Bounds on the pair-binding energy of a seven-site cluster with 11 bonds in the attractive Hubbard model

The seven sites have one orbital each, and the 11 bonds are 1–2–…–7, 2–5, 3–5, 3–6, 3–7 and 5–7. The Hamiltonian is H = −t Σ hᵢⱼ + U Σ nᵢ↑nᵢ↓, where hᵢⱼ = Σσ (c†ᵢσ cⱼσ + h.c.) hops along a bond. Here t = 1 and U = −1, so energies are in units of t.

E(N) is the lowest energy of this finite lattice model with N electrons and any spin. We bound Δ = E(6) + E(4) − 2E(5).

Bounds are rounded outwards (lower ones down, upper ones up). Differences and percentages come from the printed numbers.

The one-electron levels are −3.6499, −1, −0.3306, 0.7395, 1 (twice) and 2.2410, so five free electrons leave an open shell, with one in the orbital at −0.3306. Site by site, the frontier orbital is (0.29, 0.09, −0.13, −0.77, −0.13, 0.38, 0.38) at −0.3306.

energy | N = 4 | N = 5 | N = 6 | second difference
free electrons | −9.2998 | −9.6304 | −9.9610 | 0.0000
least interaction energy | −2 | −2 | −3 | −1
best determinant found (upper bounds) | −9.984 | −10.481 | −11.391 | −0.413
Lanczos vector (upper bounds) | −10.056 | −10.562 | −11.495 | −0.427

The Lanczos vectors have spins 0, 1/2 and 0. To prove Δ < 0, a lower bound on E(5) must exceed the mean of its neighbours' upper bounds, −10.7755. For each N we minimize ⟨H⟩ over moments for which ⟨A†B⟩ is a positive semidefinite matrix and ⟨A†(Σnᵢ − N)⟩ = 0, averaging over the four permutations of the sites that preserve H, and verify the dual solution in interval arithmetic. For N = 5 every multiplet has a member with total Sᶻ = ½, so that is fixed too. Rung 0 draws A and B from 1, cᵢσ, nᵢ, nᵢ↑nᵢ↓, cᵢ↑cᵢ↓ and the spins Sᵢ, and each later rung adds a family, all together with adjoints, spin-rotated images and i ↔ j.

rung | added | most moments | seconds | E(4) ≥ | E(5) ≥ | E(6) ≥ | Δ ≥ | Δ ≤
0 | – | 165 | 0.1 | −11.300 | −11.631 | −12.962 | −3.138 | 1.711
1 | nᵢ↓cᵢ↑ on the 7 sites | 233 | 0.1 | −10.115 | −10.650 | −11.554 | −0.545 | −0.251
2 | c†ⱼ↓cᵢ↑cᵢ↓ on the 11 bonds | 509 | 0.4 | −10.094 | −10.597 | −11.540 | −0.510 | −0.357
3 | nᵢcⱼ↑ on the 11 bonds | 857 | 1 | −10.065 | −10.573 | −11.507 | −0.448 | −0.405
4 | c†c and cc on all 21 pairs (the D, Q and G conditions) | 1345 | 2.9 | −10.058 | −10.565 | −11.499 | −0.433 | −0.421
5 | c†ₖ↓cᵢ↑cᵢ↓ on the 7 pairs i, k two bonds apart | 1630 | 4.4 | −10.057 | −10.564 | −11.498 | −0.431 | −0.423
6 | nᵢcₖ↑ on the 7 pairs i, k two bonds apart | 1864 | 7.5 | −10.057 | −10.564 | −11.497 | −0.430 | −0.423
7 | Sᶻᵢcⱼ↑ + S⁻ᵢcⱼ↓ on the 11 bonds | 2492 | 14 | −10.057 | −10.563 | −11.496 | −0.429 | −0.425

Rung 1 is the first to prove Δ < 0, so no chemical potential makes N = 5 the ground state. Moving one electron between two separate copies that hold 5 each lowers their total energy by 0.425 to 0.429. Rung 4 shows that the determinants' −0.413 is too high. The last brackets on the three energies are 0.001, 0.001 and 0.001 wide, which makes that on Δ 0.004 wide, or 0.94% of the trial states' |Δ|.

Rung 7 gives these bounds when it is told less about the sector. With only the mean number fixed, it admits an equal mixture of 4 and 6 electrons, so no list of operators could prove Δ < 0.

rung 7 with | E(4) ≥ | E(5) ≥ | E(6) ≥ | Δ ≥ | Δ ≤
no condition on Sᶻ | −10.057 | −10.573 | −11.496 | −0.429 | −0.405
only ⟨Σnᵢ⟩ = N | −10.057 | −10.779 | −11.496 | −0.429 | 0.007

These are some of the last rung's uncertified moments, with the symmetry-averaged trial states' in brackets.

moment | N = 4 | N = 5 | N = 6
⟨n₁⟩ | 0.843 (0.843) | 0.937 (0.937) | 0.927 (0.926)
⟨n₂⟩ | 1.020 (1.020) | 1.006 (1.006) | 1.026 (1.026)
⟨n₃⟩ | 0.524 (0.524) | 0.539 (0.539) | 0.525 (0.525)
⟨n₄⟩ | 0.146 (0.146) | 0.691 (0.691) | 1.478 (1.479)
⟨n₆⟩ | 0.471 (0.471) | 0.644 (0.644) | 0.759 (0.759)
Σ⟨nᵢ↑nᵢ↓⟩ | 0.838 (0.838) | 1.027 (1.026) | 1.665 (1.664)

Around other electron numbers, rung 7 gives:

N | E(N) ≥ | E(N) ≤ | Δ ≥ | trial Δ | Δ ≤
2 | −7.516 | −7.515 | – | – | –
3 | −8.595 | −8.594 | −0.385 | −0.383 | −0.381
4 | −10.057 | −10.056 | 0.954 | 0.956 | 0.958
5 | −10.563 | −10.562 | −0.429 | −0.427 | −0.425
6 | −11.496 | −11.495 | 1.203 | 1.205 | 1.207
7 | −11.224 | −11.223 | −0.365 | −0.363 | −0.361
8 | −11.315 | −11.314 | 0.698 | 0.700 | 0.702
9 | −10.706 | −10.705 | – | – | –